Ising model on the hyperkagome lattice, with J₁, J₂, J₂′, J₂‴ and J₃

The infinite hyperkagome lattice has sites (1,−1,−1), (2,0,−1), (−1,1,−1), (1,0,0), (0,1,0), (−1,2,0), (−1,−1,1), (0,0,1), (2,2,1), (0,−1,2), (2,1,2), (1,2,2), repeated with periods (4,0,0), (0,4,0) and (0,0,4), with metric R² = x² + y² + z². Each site has a spin σ = ±1, and H = Σ J σᵢσⱼ, counting each pair once, with couplings labelled by symmetry class.

class | R² | example | pairs per site
1 | 2 | (1,0,0) to (0,1,0) | 2
2 | 6 | (2,0,−1) to (0,1,0) | 2
2′ | 6 | (1,0,0) to (−1,−1,1) | 1
2‴ | 6 | (1,0,0) to (2,2,1) | 1
3 | 8 | (1,0,0) to (3,2,0) | 2

Bound the ground-state energy per site, E₀, for (J₁, J₂, J₂′, J₂‴, J₃) = (8, 1, 4, 4, −1), (3, 2, 1, −1, −1), (8, 2, 6, −5, 4), (−10, 7, −9, 3, 1) and (4, 2, 1, −2, 1).

With spatial averages C = ⟨σᵢσⱼ⟩, the energy per site is E = 2J₁C₁ + 2J₂C₂ + J₂′C₂′ + J₂‴C₂‴ + 2J₃C₃. An inequality that holds in every state of a small cluster can be averaged over all the cluster's symmetry images. That makes it a linear constraint on these moments in any configuration, periodic or not. Below, a, b, c, … are the values on a cluster's sites, in order, and brackets give the classes of their pairs. Each step adds a constraint that the last optimum violates, and minimizes E again. The steps were picked from a wider search, with the final certificate known.

For (8, 1, 4, 4, −1), E = 16C₁ + 2C₂ + 4C₂′ + 4C₂‴ − 2C₃. Term by term, E ≥ −28 at the moments (C₁, C₂, C₂′, C₂‴, C₃) = (−1, −1, −1, −1, 1).
On the equilateral triangle a (1,0,0), b (0,1,0), c (0,0,1) [all pairs in class 1], ⟨(a+b+c)²⟩ = 3 + 6C₁ ≥ 1, as the sum is odd, so L₁ = 1 + 3C₁ ≥ 0. It was −2 at the last optimum; now linear programming gives E ≥ −52/3 at (−1/3, −1, −1, −1, 1).
On the triangle a (1,−1,−1), b (1,0,0), c (0,1,0) [ab, bc in class 1; ac in 2′], (a+b+c)² ≥ 1 gives L₂ = 1 + 2C₁ + C₂′ ≥ 0. It was −2/3; now E ≥ −44/3 at (−1/3, −1, −1/3, −1, 1).
On (−1,2,0), (0,0,1), (−2,1,2) [ab, ac in 2; bc in 2‴], (a+b+c)² ≥ 1 gives L₃ = 1 + 2C₂ + C₂‴ ≥ 0. It was −2; now E ≥ −38/3 at (−1/3, 0, −1/3, −1, 1).
On (1,0,0), (2,−2,1), (0,0,1) [ac in 1; ab in 2‴; bc in 3], (a+b−c)² ≥ 1 gives L₄ = 1 − C₁ + C₂‴ − C₃ ≥ 0. It was −2/3; now E ≥ −34/3 at (−1/3, 0, −1/3, −1, 1/3).
The certificate is E + 34/3 = (10/3)L₁ + 4L₂ + L₃ + 2L₄ + (1 + C₂‴), in which no term is negative. From above, a search of periodic cells suggests σ = −1 only at (1,−2,−2), (0,−1,−2), (2,1,−2), (0,3,−2), (2,5,−2), (2,0,−1), (1,3,−1), (3,−2,0), (0,1,0), (2,−2,1), (0,0,1), (2,2,1), (3,3,1), (0,4,1), (1,−2,2), (2,0,3), (3,1,3), (1,3,3), (3,5,3), (3,−2,4), (1,0,4), (0,1,4), (1,4,4), (3,3,5), with periods (4,0,0), (0,8,0), (0,0,8) (48-site cell). Per cell 64 of 96, 48 of 96, 32 of 48, 48 of 48 and 32 of 96 pairs are antiparallel, which matches the optimum, so E₀ = −34/3.
Relative to the ordering energy (a uniformly random configuration’s energy minus this one’s), 34/3, the gap went 147%, 53%, 29%, 12%, 0, and dropping one constraint reopens it to 59% (L₁), 24% (L₂), 18% (L₃) or 12% (L₄). For general couplings the multipliers are (2J₁ − 2J₂′ − 2J₃)/3 on L₁, J₂′ on L₂, J₂ on L₃, −2J₃ on L₄ and J₂‴ + 2J₃ − J₂ on (1 + C₂‴). Varying J₂′ alone, the proof holds for 0 ≤ J₂′ ≤ 9. Below 0 the structure is beaten by σ = −1 only at (1,0,0), (3,3,1), (2,1,2), (1,2,2), (3,1,3), (1,3,3), with periods (4,0,0), (0,4,0), (0,0,4) (12-site cell), with moments (−1/3, 0, 1/3, −1, 1/3).

For (3, 2, 1, −1, −1), E = 6C₁ + 4C₂ + C₂′ − C₂‴ − 2C₃. With L₁ to L₄, E ≥ −28/3 at (−1/3, −1, −1/3, 1, 1).
On (2,0,−1), (1,0,0), (0,1,0) [ab, bc in 1; ac in 2], (a+b+c)² ≥ 1 gives L₅ = 1 + 2C₁ + C₂ ≥ 0. It was −2/3; now E ≥ −8 at (0, −1, −1, 1, 1).
On the sites of L₄, (a−b+c)² ≥ 1 gives L₆ = 1 + C₁ − C₂‴ − C₃ ≥ 0. It was −1; now E ≥ −6 at (0, −1, −1, 1, 0).
On (1,0,0), (0,1,0), (−1,−1,1) [ab in 1; bc in 2; ac in 2′], (a+b+c)² ≥ 1 gives L₇ = 1 + C₁ + C₂ + C₂′ ≥ 0. It was −1; now E ≥ −16/3 at (−1/3, −1/3, −1/3, −1/3, 1).
The certificate is E + 16/3 = (1/3)L₁ + L₃ + L₅ + 2L₆ + L₇. Take σ = −1 only where z ≡ 1 mod 2 (12-site cell). Per cell 16 of 24, 16 of 24, 8 of 12, 8 of 12 and 0 of 24 pairs are antiparallel, which matches the optimum, so E₀ = −16/3.
Relative to the ordering energy, 16/3, the gap went 75%, 50%, 13%, 0, and dropping one constraint reopens it to 13% (L₃), 13% (L₅), 31% (L₆) or 13% (L₇). Dropping just L₁ costs nothing. As C₂‴ = −1/3 + (4/3)L₁ + L₃ − 2L₅, any configuration within ε of E₀ has −1/3 − 2ε ≤ C₂‴ ≤ −1/3 + 4ε.

For (8, 2, 6, −5, 4), E = 16C₁ + 4C₂ + 6C₂′ − 5C₂‴ + 8C₃. With L₁ to L₇, E ≥ −65/3 at (−1/3, −1/3, −1/3, 1, −1).
On (2,1,−2), (1,0,0), (0,1,0) [bc in 1; ab in 2′; ac in 3], (a+b+c)² ≥ 1 gives L₈ = 1 + C₁ + C₂′ + C₃ ≥ 0. It was −2/3; now E ≥ −53/3 at (−1/3, −1/3, 1/3, 1, −1).
On (1,2,−2), (1,0,0), (3,2,0) [all pairs in class 3], (a+b+c)² ≥ 1 gives L₉ = 1 + 3C₃ ≥ 0. It was −2; now E ≥ −49/3 at (−1/3, −1/3, −1/3, 1, −1/3).
On a (−2,0,−1), b (0,1,0), c (−1,2,0), d (0,0,1), e (−2,2,1) [bc, bd, ce in 1; ab, cd in 2; ac, be in 2′; ad, ae, de in 3], ⟨(a+b+c+d+e)²⟩ = 5 + 6C₁ + 4C₂ + 4C₂′ + 6C₃ ≥ 1, so L₁₀ = 2 + 3C₁ + 2C₂ + 2C₂′ + 3C₃ ≥ 0. It was −4/3; now E ≥ −41/3 at (−1/3, 1/3, −1/3, 1, −1/3).
The certificate is E + 41/3 = 2L₁ + 2L₂ + (2/3)L₉ + 2L₁₀ + 5(1 − C₂‴). Take σ = −1 only at (1,0,0), (2,2,1), (3,3,1), (0,3,2), (2,0,3), (3,1,3), with periods (4,0,0), (0,4,0), (0,0,4) (12-site cell). Per cell 16 of 24, 8 of 24, 8 of 12, 0 of 12 and 16 of 24 pairs are antiparallel, which matches the optimum, so E₀ = −41/3.
Relative to the ordering energy, 41/3, the gap went 59%, 29%, 20%, 0, and dropping one constraint reopens it to 2.0% (L₁) or 20% (L₁₀). Dropping just L₂ or L₉ costs nothing. For general couplings the multipliers are (2J₁ + J₂ − 2J₂′)/3 on L₁, J₂′ − 2J₂ on L₂, (2J₃ − 3J₂)/3 on L₉, J₂ on L₁₀ and −J₂‴ on (1 − C₂‴). Varying J₂‴ alone, the proof holds for J₂‴ ≤ 0. Above 0 the structure is beaten by σ = −1 only at (2,1,−2), (3,2,0), (3,−1,1), (0,0,1), (2,2,1), (1,−2,2), (0,3,2), (2,0,3), (3,1,3), (1,3,3), (1,0,4), (0,1,4), with periods (4,0,0), (0,4,4), (0,4,−4) (24-site cell), with moments (−1/3, 1/3, −1/3, −1/3, −1/3).

For (−10, 7, −9, 3, 1), E = −20C₁ + 14C₂ − 9C₂′ + 3C₂‴ + 2C₃. With L₁ to L₁₀, E ≥ −122/3 at (1, −1, 1, 1, −1/3).
On the sites of L₅, (a−b+c)² ≥ 1 gives L₁₁ = 1 − 2C₁ + C₂ ≥ 0. It was −2; now E ≥ −338/15 at (7/15, −1/15, 1, −13/15, −1/3).
On the sites of L₇, (b+c−a)² ≥ 1 gives L₁₂ = 1 − C₁ + C₂ − C₂′ ≥ 0. It was −8/15; now E ≥ −266/15 at (7/15, −1/15, 7/15, −13/15, −1/3).
On the sites of L₈, (a−b+c)² ≥ 1 gives L₁₃ = 1 − C₁ − C₂′ + C₃ ≥ 0. It was −4/15; now E ≥ −118/7 at (3/7, −1/7, 3/7, −5/7, −1/7).
On (1,0,0), (0,0,1), (2,2,1) [ab in 1; ac in 2‴; bc in a further class 3″, with R² = 8], (a−b+c)² ≥ 1 gives 1 − C₁ + C₂‴ − C₃″ ≥ 0. On (−1,−2,0), (−3,0,0), (0,1,0) [ab in 3″; ac, bc in a further class 4′, with R² = 10], (a+b+c)² ≥ 1 gives 1 + C₃″ + 2C₄′ ≥ 0. On a (−2,0,−1), b (0,1,0), c (−1,2,0), d (−1,−1,1), e (0,0,1) [bc, be, de in 1; ab, bd, ce in 2; ac in 2′; ad in 2‴; ae in 3; cd in 4′], ⟨(a+b−c+d−e)²⟩ = 5 − 6C₁ + 6C₂ − 2C₂′ + 2C₂‴ − 2C₃ − 2C₄′ ≥ 1, so 2 − 3C₁ + 3C₂ − C₂′ + C₂‴ − C₃ − C₄′ ≥ 0. Adding these three with weights 1, 1 and 2 cancels C₃″ and C₄′ and leaves L₁₄ = 6 − 7C₁ + 6C₂ − 2C₂′ + 3C₂‴ − 2C₃ ≥ 0. It was −4/7; now E ≥ −214/13 at (5/13, −3/13, 5/13, −7/13, −3/13).
The certificate is E + 214/13 = (12/13)L₃ + (49/13)L₁₁ + (55/13)L₁₂ + (44/13)L₁₃ + (9/13)L₁₄. Take σ = −1 only at (1,0,−4), (0,1,−4), (3,2,−4), (0,0,−3), (−2,2,−3), (3,3,−3), (1,−2,−2), (0,−1,−2), (−2,1,−2), (1,−1,−1), (2,0,−1), (−1,1,−1), (1,0,0), (0,1,0), (3,2,0), (0,0,1), (2,2,1), (3,3,1), (1,−2,2), (0,−1,2), (2,1,2), (1,−1,3), (2,0,3), (−1,1,3), (1,0,4), (0,1,4), (−1,2,4), (0,0,5), (−2,2,5), (3,3,5), (1,−2,6), (0,−1,6), (2,1,6), (1,−1,7), (2,0,7), (3,1,7), with periods (4,4,0), (4,−4,0), (0,0,12) (72-site cell). Per cell 32 of 144, 64 of 144, 16 of 72, 48 of 72 and 64 of 144 pairs are antiparallel, and the moments are (5/9, 1/9, 5/9, −1/3, 1/9), so −214/13 ≤ E₀ ≤ −46/3. The gap, (12/13)·(8/9) + (9/13)·(4/9) = 44/39, comes from L₃ = 8/9 and L₁₄ = 4/9. The search did not close it.
Relative to the ordering energy, 46/3, the gap went 165%, 47%, 16%, 9.9%, 7.4%, and dropping one constraint widens it to 8.7% (L₃), 37% (L₁₁), 32% (L₁₂), 14% (L₁₃) or 9.9% (L₁₄). The simpler choice of σ = +1 only at (−2,0,−1), (−1,1,−1), (5,0,0), (0,1,0), (4,1,0), (−1,2,0), (3,2,0), (1,4,0), (0,0,1), (−2,2,1), (2,2,1), (−1,3,1), (0,4,1), (1,−2,2), (0,−1,2), (−2,1,2), (1,2,2), (0,3,2), (2,5,2), (−2,0,3), (1,3,3), with periods (4,4,4), (4,−4,4), (−4,4,4) (48-site cell) has moments (1/2, 0, 1/2, −1/4, 0), so the certificate's nonzero terms are L₃ = 3/4 and L₁₄ = 3/4, and it lies (12/13)·(3/4) + (9/13)·(3/4) = 63/52 above the lower bound.

For (4, 2, 1, −2, 1), E = 8C₁ + 4C₂ + C₂′ − 2C₂‴ + 2C₃. With L₁ to L₁₄, E ≥ −19/3 at (−1/3, −1/3, 1/3, 1, −1/3).
On (1,0,0), (4,0,1), (2,2,1) [ac in 2‴; bc in 3; ab in a further class 4, with R² = 10], (b+c−a)² ≥ 1 gives 1 − C₂‴ + C₃ − C₄ ≥ 0. On (1,0,0), (−1,2,0), (2,2,1) [ac in 2‴; ab in a further class 3′, with R² = 8; bc in 4], (b+c−a)² ≥ 1 gives 1 − C₂‴ − C₃′ + C₄ ≥ 0. On a (−1,1,−1), b (1,0,0), c (0,1,0), d (−1,2,0), e (0,0,1) [ac, ad, bc, be, cd, ce in 1; ab, de in 2; ae in 2′; bd in 3′], ⟨(a+b+c+d+e)²⟩ = 5 + 12C₁ + 4C₂ + 2C₂′ + 2C₃′ ≥ 1, so 2 + 6C₁ + 2C₂ + C₂′ + C₃′ ≥ 0. Adding these three cancels C₃′ and C₄ and leaves L₁₅ = 4 + 6C₁ + 2C₂ + C₂′ − 2C₂‴ + C₃ ≥ 0. It was −2/3; now E ≥ −127/21 at (−1/7, −5/7, 3/7, 19/21, −1/3).
On (−1,−2,0), (1,0,0), (0,0,1) [bc in 1; ac in 2; ab in 3], (a+b+c)² ≥ 1 gives L₁₆ = 1 + C₁ + C₂ + C₃ ≥ 0. It was −4/21; now E ≥ −6 at (0, −1, 0, 1, 0).
The certificate is E + 6 = (3/4)L₅ + (1/4)L₁₀ + (1/2)L₁₂ + L₁₅ + (1/4)L₁₆. Take σ = −1 only at (1,0,0), (0,1,0), (0,0,1), (2,2,1), (2,1,2), (1,2,2), with periods (4,0,0), (0,4,0), (0,0,4) (12-site cell). Per cell 12 of 24, 24 of 24, 6 of 12, 0 of 12 and 12 of 24 pairs are antiparallel, which matches the optimum, so E₀ = −6.
Relative to the ordering energy, 6, the gap went 5.6%, 0.79%, 0, and dropping one constraint reopens it to 1.9% (L₅), 5.6% (L₁₅) or 0.79% (L₁₆). Dropping just L₁₀ or L₁₂ costs nothing. As C₁ = (1/4)L₅ − (1/4)L₁₀ − (1/2)L₁₂ + (3/4)L₁₆, any configuration within ε of E₀ has −ε ≤ C₁ ≤ 3ε.

The searches whose results were kept took 0.7 s.